Spin conditions in density-matrix bounds: MgBH₂ with B–H at 1.5 Å, (5e, 6o)

The model geometry is planar C2v, with these bond lengths in Å: Mg–B 2.34; each B–H 1.22. Angle: H1–B–H2 115°. From there B–H1 and B–H2 are set to 1.5 Å, the pieces moving rigidly. H is the Coulomb Hamiltonian of 5 electrons in the 6 natural orbitals of a ²A₁ CASSCF/def2-SVP solution, with 7 inner orbitals (5 a₁, 1 b₁, 1 b₂) kept full. This finite model is defined by its integrals in double precision, and its lower bounds say nothing about the continuum.

Orbitals (C2v labels; main atomic weights):
1 (a₁): σ(B–H); H 1s 50%, B 2s 25%
2 (b₂): σ(B–H); H 1s 54%, B 2p 46%
3 (a₁): on Mg; Mg 3s 60%, Mg 3p 26%
4 (a₁): σ*(B–H); H 1s 49%, B 2s 27%
5 (b₂): σ*(B–H); B 2p 52%, H 1s 46%
6 (b₁): B 2pπ

The determinant Φ with occupations |221000⟩ and unpaired spins up lies at −225.2365 hartree. E is H's lowest doublet eigenvalue, in millihartree (mEh) from there, and −E will be called the correlation energy. How much does each way of imposing the spin tighten the lower bound, and can the bounds order the doublet and the quartet of this H?

Energy bounds are rounded outwards (lower ones down, upper ones up). The gaps and percentages that follow come from the printed numbers.

⟨H⟩ is linear in the one- and two-electron density matrices (the moments), so its minimum under conditions that every state obeys is a lower bound, here certified in interval arithmetic. The minimizing moments are called the optimum. With annihilators a, occupations n = a†a and their total N, ⟨B†B⟩ ≥ 0 for any linear combination B of monomials aa (D), a†a† (Q) or a†a (G). For aaa (T1) or a†aa (T2), the three-electron terms cancel in ⟨B†B + BB†⟩ ≥ 0. T2′ is ⟨B†B + CC†⟩ ≥ 0, where C is of type a†aa and B adds single annihilators to it.

Full CI (59 ²A₁ functions) gives a state Ψ with the leading weights |221000⟩ 0.961, |111110⟩ 0.016, |021200⟩ 0.0067, |201020⟩ 0.0063, |201200⟩ 0.0050, |021002⟩ 0.0025 and occupations 1.962, 1.960, 1.000, 0.041, 0.033, 0.005. Ψ proves E ≤ −44.711 and is numerically exact, so a lower bound's gap to that is its own slack. The lowest quartet (⁴B₂, led by |211100⟩ 0.769, |121010⟩ 0.203) is at most 326.703 and the lowest sextet (⁶A₂, led by |111101⟩ 0.967, |101111⟩ 0.033) is at most 656.0.

With only ⟨X(N − 5)⟩ = 0, for X = 1 or a†a, every spin is admitted. ⟨X(S_z − 1/2)⟩ = 0 admits every S ≥ 1/2. ⟨S²⟩ = 3/4 can also be put on spin-averaged moments. One can also fix ⟨S²⟩ together with any S_z of the doublet. In the top component, S_z = 1/2, which is Ψ's and has 3 ↑ and 2 ↓ electrons, ⟨S₋S₊⟩ = 3/4 − 1/2×3/2 = 0, so ⟨XS₊⟩ = 0 as well.

Lower bounds on E, with gaps over the correlation energy:
imposed | moments | DQG | DQG+T1 | DQG+T1+T2′ | seconds | ⟨S²⟩ at DQG
no spin | 135 | −47.67 (6.6%) | −45.613 (2.0%) | −44.753 (0.094%) | 0.05/0.08/0.4 | 0.71
S², averaged | 135 | −47.63 (6.5%) | −45.569 (1.9%) | −44.751 (0.089%) | 0.05/0.1/0.4 | 0.75
S_z = 1/2 alone | 314 | −46.634 (4.3%) | −45.066 (0.79%) | −44.723 (0.027%) | 0.1/0.2/0.9 | 0.75
S², S_z = 1/2, S₊ | 314 | −46.545 (4.1%) | −45.059 (0.78%) | −44.722 (0.025%) | 0.1/0.2/0.9 | 0.75

The top component closes 37% of the averaged DQG gap.

Even in the top component, the DQG optimum violates T1, for example on orbitals 1, 2 [σ(B–H)], 4 [σ*(B–H)] and 6 [B 2pπ]. Take B₁ = a₆↓a₆↑a₄↑, B₂ = a₄↑a₂↓a₂↑ and B₃ = a₄↑a₁↓a₁↑ (braces are anticommutators).
rounded mean of | Ψ | DQG
{B₁†, B₁} = n₄↑n₆↑n₆↓ + (1−n₄↑)(1−n₆↑)(1−n₆↓) = 1 − n₄↑ − n₆↑ − n₆↓ + n₄↑n₆↑ + n₄↑n₆↓ + n₆↑n₆↓ | 0.9769 | 0.9772
{B₂†, B₂} = n₂↑n₂↓n₄↑ + (1−n₂↑)(1−n₂↓)(1−n₄↑) | 0.0133 | 0.0149
{B₃†, B₃} = n₁↑n₁↓n₄↑ + (1−n₁↑)(1−n₁↓)(1−n₄↑) | 0.0093 | 0.0060
{B₁†, B₂} = [n₄↑ + (1−n₄↑)]a†₆↑a†₆↓a₂↓a₂↑ = a†₆↑a†₆↓a₂↓a₂↑ | −0.0119 | −0.0158
{B₁†, B₃} = [n₄↑ + (1−n₄↑)]a†₆↑a†₆↓a₁↓a₁↑ = a†₆↑a†₆↓a₁↓a₁↑ | −0.0498 | −0.0606
{B₂†, B₃} = [n₄↑ + (1−n₄↑)]a†₂↑a†₂↓a₁↓a₁↑ = a†₂↑a†₂↓a₁↓a₁↑ | 0.0095 | 0.0097
For B = B₁ − 6B₂ + 12B₃, the last column gives ⟨B†B + BB†⟩ = 0.9772 + 36×0.0149 + 144×0.0060 + 12×0.0158 − 24×0.0606 − 144×0.0097 = −0.2840, against 0.3745 in Ψ. Alone, this 3×3 block gives E ≥ −46.487, closing 3.2% of the gap.

There too, the DQG optimum violates T2, for example on orbitals 1 [σ(B–H)] and 4, 5 [σ*(B–H)]. Take B₁ = a†₄↓a₅↑a₁↓ and B₂ = a†₅↓a₄↑a₁↓.
rounded mean of | Ψ | DQG
{B₁†, B₁} = n₁↓(1−n₄↓)n₅↑ + (1−n₁↓)n₄↓(1−n₅↑) = n₄↓ − n₁↓n₄↓ + n₁↓n₅↑ − n₄↓n₅↑ | 0.0134 | 0.0165
{B₂†, B₂} = n₁↓n₄↑(1−n₅↓) + (1−n₁↓)(1−n₄↑)n₅↓ | 0.0069 | 0.0026
{B₁†, B₂} = −[n₁↓ + (1−n₁↓)]a†₅↑a†₅↓a₄↓a₄↑ = −a†₅↑a†₅↓a₄↓a₄↑ | −0.0088 | −0.0089
In the last column the cross term's size exceeds the Cauchy–Schwarz limit √(0.0165×0.0026) = 0.0065. For B = B₁ + 2B₂, ⟨B†B + BB†⟩ = 0.0165 + 4×0.0026 − 4×0.0089 = −0.0087, against 0.0058 in Ψ. Alone, this 2×2 block gives E ≥ −46.504, closing 2.2% of the gap.

With averaged moments, the DQG optimum violates T1, for example on orbitals 2 [σ(B–H)] and 3 [on Mg]. For B = a₃↓a₃↑a₂↑, {B†, B} = n₂↑n₃↑n₃↓ + (1−n₂↑)(1−n₃↑)(1−n₃↓) = 1 − n₂↑ − n₃↑ − n₃↓ + n₂↑n₃↑ + n₂↑n₃↓ + n₃↑n₃↓ has the rounded mean 0.000 in the averaged Ψ, but −0.003 in that optimum.

The quartet is bounded with averaged moments and ⟨S²⟩ = 15/4. With the top component's bounds and the two trial energies, that encloses its height above the doublet.
conditions | quartet ≥ | at least | at most
DQG | 199.3 | 199.3 − (−44.711) = 244.011 | 326.703 − (−46.545) = 373.248
DQG+T1 | 213.1 | 213.1 − (−44.711) = 257.811 | 326.703 − (−45.059) = 371.762
DQG+T1+T2′ | 215.9 | 215.9 − (−44.711) = 260.611 | 326.703 − (−44.722) = 371.425
DQG proves that the doublet is the lower of the two in these orbitals, and the last rung pins the splitting to a width of 110.814, or 30% of the trial energies' difference.